Delsarte–Yudin bounds for 29 particles on the sphere S¹³ with the Gaussian core exp(−r²)

N = 29 classical particles lie on the unit sphere in ℝ¹⁴, and r is the chord between two. The energy E sums exp(−r²) over all 406 pairs, and E₀ is its minimum.

Bounds are rounded outwards (lower ones down, upper ones up). Gaps come from the printed bounds.

With t = x·y = 1 − r²/2, a pair has f(t) = exp(2t − 2). The zonal polynomials of S¹³ are P₁ = t, P₂ = (14t² − 1)/13, P₃ = (16t³ − 3t)/13, P₄ = (96t⁴ − 32t² + 1)/65, … By the addition theorem, each structure factor S_k = 1 + (2/29) Σ_pairs P_k(t) is a sum of squares. For h = Σ c_k P_k,
E = 420.5 c₀ − 14.5 h(1) + Σ_pairs (f − h) + 14.5 Σ_(k≥1) c_k S_k,
so E₀ ≥ 420.5 c₀ − 14.5 h(1) if h ≤ f and c₁, c₂, … ≥ 0.

Where should h touch f? The uniform moments are ⟨t^j⟩ = 0, 1/14, 0, 3/224, … If S₁ to S_m vanished, a particle's 28 partners would have Σ t^j = 29⟨t^j⟩ − 1 = −1, 15/14, −1, −137/224, … up to j = m. Rule m, the Gauss or Radau quadrature for these sums, puts w partners at each root t of a polynomial. As f's derivatives are nonnegative, its Hermite interpolant there is an h ≤ f. Each has c_k ≥ 0, and proves E₀ ≥ 14.5 Σ w f. The last column is the rule's own 1 + Σ w P_(m+1)(t), which no real configuration can make negative. All entries are calculated from the unrounded t and w.
m | polynomial | t (w) | f(t) | lower bound | S_(m+1)
1 | 28t + 1 | −1/28 (28) | 0.1260 | 51.15 | −1.1
2 | (t + 1)(378t − 1) | −1 (1.07), 0.003 (26.93) | 0.01832, 0.1361 | 53.408 | −0.088
3 | 196t² + 182t − 1 | −0.934 (1.23), 0.005 (26.77) | 0.02090, 0.1368 | 53.4869 | 2.3
At m = 4, the rule has a root outside (−1, 1). Rule 3 has S₅ = 0.24, S₆ = 1.6, S₇ = 0.41, S₈ = 1.5, S₉ = 0.58, and nothing negative up to k = 16, so by duality those degrees add nothing.

For an explicit h of degree 3, round the nodes to −0.9, −0.9, 0, 0 (doubled where h is tangent). Calculated unrounded and shown to 6 decimals, f's divided differences are
order 0: 0.022371, 0.022371, 0.135335, 0.135335
order 1: 0.044742, 0.125516, 0.270671
order 2: 0.08975, 0.161283
order 3: 0.079481
h = 0.022371 + 0.044742(t + 0.9) + 0.08975(t + 0.9)² + 0.079481(t + 0.9)²t
= 0.135335 + 0.270671t + 0.232816t² + 0.079481t³
= 0.151965 + 0.285573 P₁ + 0.216186 P₂ + 0.064579 P₃.
Here f − h = (t + 0.9)²t² f⁽⁴⁾(ξ)/24 ≥ 0, h(1) = 0.718303 and E₀ ≥ 53.485.

The best of 1000 numerical descents has, numerically, 2 kinds of site (24 + 5). Its pairs lie at t = −1 (×12), −0.809 (×5), 0 (×384), 0.309 (×5), where f = 0.01832, 0.02684, 0.1353, 0.2511 (at the unrounded t). Its verified energy gives 53.4869 ≤ E₀ ≤ 53.5782. Random positions average 63.305, so the correlation energy (the amount that the upper bound saves) is 9.727. Relative to the correlation energy, the gap is 25% at degree 1, 1.7% at 2 and 0.94% at 3.

Of the remaining gap of 0.0913, Σ (f − h) supplies 45.6% (all shares are uncertified, and from unrounded values). Here the trial's pairs are assigned to the relaxed optimum's nearest shell in t:
r | partners, relaxed | partners, trial | share of gap
1.410 | 26.8 | 26.83 | 41.9%
1.967 | 1.23 | 1.17 | 3.7%
The S_k supply 54.4%. Forbidding P_k at degree 3 adds the last column to the relative gap. A 0 means zero within the solvers' tolerance.
k | c_k | relaxed S_k | trial S_k | share of gap | loss
1 | 0.286 | 0 | 0 | 0% | 340%
2 | 0.215 | 0 | 0.016 | 54.4% | 24%
3 | 0.0632 | 0 | 0 | 0% | 0.80%

No slack term can exceed the gap, so a ground state has every r ≥ 0.74 (by interval bounds on the last f − h; the trial's least is 1.176) and S₁ ≤ 0.0913/(14.5c₁) ≤ 0.023, or |Σx| ≤ 0.82.